Stability against breakup of a biexciton with hole masses 2 and 1 and electron masses 1.5 and 1 in a plane

Four point charges move in a continuous plane, with H = Σ pᵢ²/2mᵢ + Σᵢ<ⱼ qᵢqⱼ/rᵢⱼ and ħ = 1. Particles 1 to 4 have charges +1, −1, +1, −1 and masses 2, 1.5, 1, 1. E is the bottom of the spectrum, at zero total momentum. Labels such as 12 name groups of particles. Is there a bound state, and by how much?

All bounds are rounded outwards (lower ones down, upper ones up), with T and the required −V rounded up. Percentages come from the printed numbers and, except the first trial function's, are rounded down.

By the HVZ theorem the continuum starts at the lowest breakup into two fragments. A trial energy proves binding only against lower bounds on those. A fragment with no attraction counts as 0, and a pair with attraction −g/r and ν = 1/mᵢ + 1/mⱼ has −2g²/ν. Triples are bounded below by a verified local energy (Barta) or by their pairs. Upper bounds come from Gaussians or from their own breakups. Rounded outwards:
12: g = 1, ν = 7/6, energy [−1.71429, −1.71428]
14: g = 1, ν = 1.5, energy [−1.33334, −1.33333]
23: g = 1, ν = 5/3, energy −1.2
34: g = 1, ν = 2, energy −1
123: [−1.74754, −1.73769], at least 1.3% below its pair 12
124: [−1.77164, −1.75963], at least 2.6% below its pair 12
134: [−1.37720, −1.36977], at least 2.7% below its pair 14
234: [−1.26874, −1.25926], at least 4.9% below its pair 23

The breakups are:
fragments | their charges | energy
12 + 34 | 0, 0 | [−2.71429, −2.71428]
14 + 23 | 0, 0 | [−2.53334, −2.53333]
124 + 3 | −1, +1 | [−1.77164, −1.75963]
123 + 4 | +1, −1 | [−1.74754, −1.73769]
134 + 2 | +1, −1 | [−1.37720, −1.36977]
234 + 1 | −1, +1 | [−1.26874, −1.25926]
13 + 24 | +2, −2 | 0
The lowest is 12 + 34.

A first trial function is exp(−Σ aᵢⱼrᵢⱼ²), with a₁₂ = 1.2, a₁₄ = 0.0047, a₂₃ = 0.0038, a₃₄ = 0.39 and the rest zero. Its kinetic energy is Σaν ≈ (1.2 × 7/6 + 0.0047 × 1.5 + 0.0038 × 5/3 + 0.39 × 2) ≈ 2.193. Each ⟨1/r⟩ is √(2π/Ω), where Ω is the pair's resistance in a network of conductances aᵢⱼ: Ω₁₂ = 0.8319, Ω₁₃ = 118.6, Ω₁₄ = 118.3, Ω₂₃ = 118.7, Ω₂₄ = 118.4, Ω₃₄ = 2.550. The potential energy is −2.748 + 0.2302 − 0.2305 − 0.2301 + 0.2304 − 1.570 ≈ −4.318. The total, about −2.125, is 22% short of −2.71429.

Sums of such Gaussians, with every aᵢⱼ locally optimized as a random search adds terms, under a growing cap on their widths, give in ball arithmetic the upper bounds U. Margins are relative, and rounded down.
Gaussians | U | margin below −2.71429 | seconds
1 | −2.121 | −21.9% | 0.04
3 | −2.562 | −5.62% | 0.1
8 | −2.689 | −0.932% | 0.3
20 | −2.84741 | 4.90% | 0.7
60 | −2.88392 | 6.24% | 1.7
200 | −2.88838 | 6.41% | 6.7
With one Gaussian, this search didn't improve on the function above.

U first passes −2.71429 with 20 Gaussians. The system is bound, by at least 0.174. A separate splitting of H into triples gives E ≥ −3.4643, so the binding energy is at most 0.751.

In the last trial state (⟨1/r⟩ is rounded so as to raise the energy, and ⟨r⟩ is uncertified):
pairs | qᵢqⱼ | ⟨1/r⟩ | ⟨r⟩ | ⟨r⟩ of the pair alone
12 | −1 | 2.7685 | 0.790 | 0.583
13 | +1 | 1.0913 | 1.44 | –
14 | −1 | 1.7968 | 1.21 | 0.750
23 | −1 | 1.6631 | 1.26 | 0.833
24 | +1 | 1.1011 | 1.44 | –
34 | −1 | 1.7405 | 1.13 | 1.00
Its potential energy is thus V ≤ −5.7765, and its kinetic energy is found to be T ≤ 1.3681/m₁ + 1.2765/m₂ + 0.64527/m₃ + 0.70817/m₄. For other masses the same state, best dilated, gives E ≤ −V²/(4T). That proves binding if it's below each breakup whose fragments don't have opposite charges, since a 1/r tail binds any that do. For example:
change | T | E ≤ | those breakups ≥ | verdict
m₁ × 0.8 | 3.0596 | −2.7264 | −2.5484 (12 + 34) | bound
m₁ × 1.25 | 2.7517 | −3.0315 | −2.8750 (12 + 34) | bound
m₂ × 0.8 | 3.1013 | −2.6898 | −2.5000 (12 + 34) | bound
m₂ × 1.25 | 2.7183 | −3.0688 | −2.9355 (12 + 34) | bound
m₃ × 0.8 | 3.0499 | −2.7351 | −2.6032 (12 + 34) | bound
m₃ × 1.25 | 2.7595 | −3.0230 | −2.8254 (12 + 34) | bound
m₄ × 0.8 | 3.0656 | −2.7211 | −2.6032 (12 + 34) | bound
m₄ × 1.25 | 2.7469 | −3.0368 | −2.8254 (12 + 34) | bound
At the original masses it's enough that −V ≥ 5.6001 > √(4 × 2.8885 × 2.71429). The repulsions add up to at most 2.193 and can only raise thresholds, so they could all be 8.0% stronger.